14 free fermions in a dodecomino

· A B · ·
· C D E F
· G H I ·
J K L · ·

A to L are unit squares. Spinless fermions fill the lowest 14 levels λₙ of the continuum −∇² in their union, which has hard walls. Bound each level and the total energy. Do these levels obey Pólya's conjecture?

Bounds are rounded outwards (lower ones down, upper ones up), and the levels' ratios to Pólya's bound are rounded down. Gaps and percentages come from the printed bounds.

With area 12, the Li–Yau bound on the sum is 2π×14²/12 ≥ 102.6. Cutting the region into rectangles, and freeing each side that isn't entirely wall, lowers every level. A rectangle's levels are π² times the sum of (half-waves/length)² along x and y:

piece | size | hard on | levels/π²
ABCDGH | 2×3 | left, top | (1/4)² + (1/6)² = 13/144; (1/4)² + (1/2)² = 5/16; (3/4)² + (1/6)² = 85/144; (1/4)² + (5/6)² = 109/144; (3/4)² + (1/2)² = 13/16; (3/4)² + (5/6)² = 181/144; (1/4)² + (7/6)² = 205/144; too high: (5/4)² + (1/6)² = 229/144
EI | 1×2 | bottom, top | 0 + (1/2)² = 1/4; 0 + 1 = 1; 1 + (1/2)² = 5/4; too high: 1 + 1 = 2
F | 1×1 | right, bottom, top | (1/2)² + 1 = 5/4; too high: (3/2)² + 1 = 13/4
J | 1×1 | left, bottom, top | (1/2)² + 1 = 5/4; too high: (3/2)² + 1 = 13/4
KL | 2×1 | right, bottom | (1/4)² + (1/2)² = 5/16; (3/4)² + (1/2)² = 13/16; too high: (5/4)² + (1/2)² = 29/16

Hard partitions raise every level:

piece | size | levels/π²
ABCDGHKL | 2×4 | (1/2)² + (1/4)² = 5/16; (1/2)² + (1/2)² = 1/2; (1/2)² + (3/4)² = 13/16; 1 + (1/4)² = 17/16; (1/2)² + 1 = 5/4; 1 + (1/2)² = 5/4; 1 + (3/4)² = 25/16; (1/2)² + (5/4)² = 29/16; 1 + 1 = 2; (3/2)² + (1/4)² = 37/16; too high: (1/2)² + (3/2)² = 5/2
EI | 1×2 | 1 + (1/2)² = 5/4; 1 + 1 = 2; too high: 1 + (3/2)² = 13/4
F, J | 1×1 | 1 + 1 = 2; too high: 1 + 2² = 5

Crouzeix–Raviart levels μₙ on triangles of diameter at most h give 1/λₙ ≤ 1/μₙ + (0.1893h)² (Liu). This proves λ₁₇ ≥ 23.9, which lets the Lehmann–Goerisch method turn 16 piecewise polynomial Ritz functions into lower bounds. Level by level, there are four lower bounds and two upper ones:

n | ≥ cut | ≥ enclosing 5×4 box | ≥ Liu | ≥ Lehmann | ≤ Ritz | ≤ partitioned
1 | 0.89 | 1.01 | 2.23 | 2.25724 | 2.25726 | 3.09
2 | 2.46 | 2.19 | 4.55 | 4.59265 | 4.59267 | 4.94
3 | 3.08 | 2.86 | 5.42 | 5.47596 | 5.47598 | 8.02
4 | 3.08 | 4.04 | 7.80 | 7.87519 | 7.87521 | 10.49
5 | 5.82 | 4.16 | 9.33 | 9.46857 | 9.46863 | 12.34
6 | 7.47 | 5.94 | 10.25 | 10.39169 | 10.39175 | 12.34
7 | 8.01 | 6.02 | 11.63 | 11.79941 | 11.79946 | 12.34
8 | 8.01 | 6.93 | 12.16 | 12.30335 | 12.30340 | 15.43
9 | 9.86 | 7.13 | 13.97 | 14.16103 | 14.16110 | 17.89
10 | 12.33 | 8.78 | 14.82 | 15.04719 | 15.04728 | 19.74
11 | 12.33 | 9.10 | 16.36 | 16.63018 | 16.63028 | 19.74
12 | 12.33 | 10.26 | 17.33 | 17.59687 | 17.59745 | 19.74
13 | 12.40 | 10.48 | 18.88 | 19.21786 | 19.21871 | 19.74
14 | 14.05 | 11.44 | 19.35 | 19.73918 | 19.73922 | 22.83

Below, bracketing sums the cut and partitioned columns, and the finer Liu row and the last row sum theirs. The other rows are separate runs. Rows with a polynomial degree use Lehmann–Goerisch and Ritz, on meshes that are plain or graded towards the re-entrant corners. Liu's totals are compared with the last upper bound.

method | size | total ≥ | total ≤ | gap/upper | time
bracketing | 5 and 4 pieces | 112 | 199 | 44% | –
Liu, h = 0.50 | 270 edges | 136.6 | – | 18% | 30 ms
Liu, h = 0.13 | 4536 edges | 164.0 | – | 1.5% | 0.4 s
degree 2 | 79 functions | no bound, as Ritz value 16 is 27.28 | 179.9 | – | 5 ms
degree 3 | 190 functions | 159.9 | 167.5 | 4.5% | 20 ms
degree 3, graded | 598 functions | 165.7 | 167.0 | 0.78% | 40 ms
degree 5, graded | 2876 functions | 166.5563 | 166.5584 | 0.0013% | 0.2 s

Pólya's λₙ ≥ 4πn/12 holds for all 14: in order, the levels are at least 2.15, 2.19, 1.74, 1.88, 1.80, 1.65, 1.60, 1.46, 1.50, 1.43, 1.44, 1.40, 1.41, 1.34 times as high. Summed, it would give 109.9, or 66% of the last upper bound.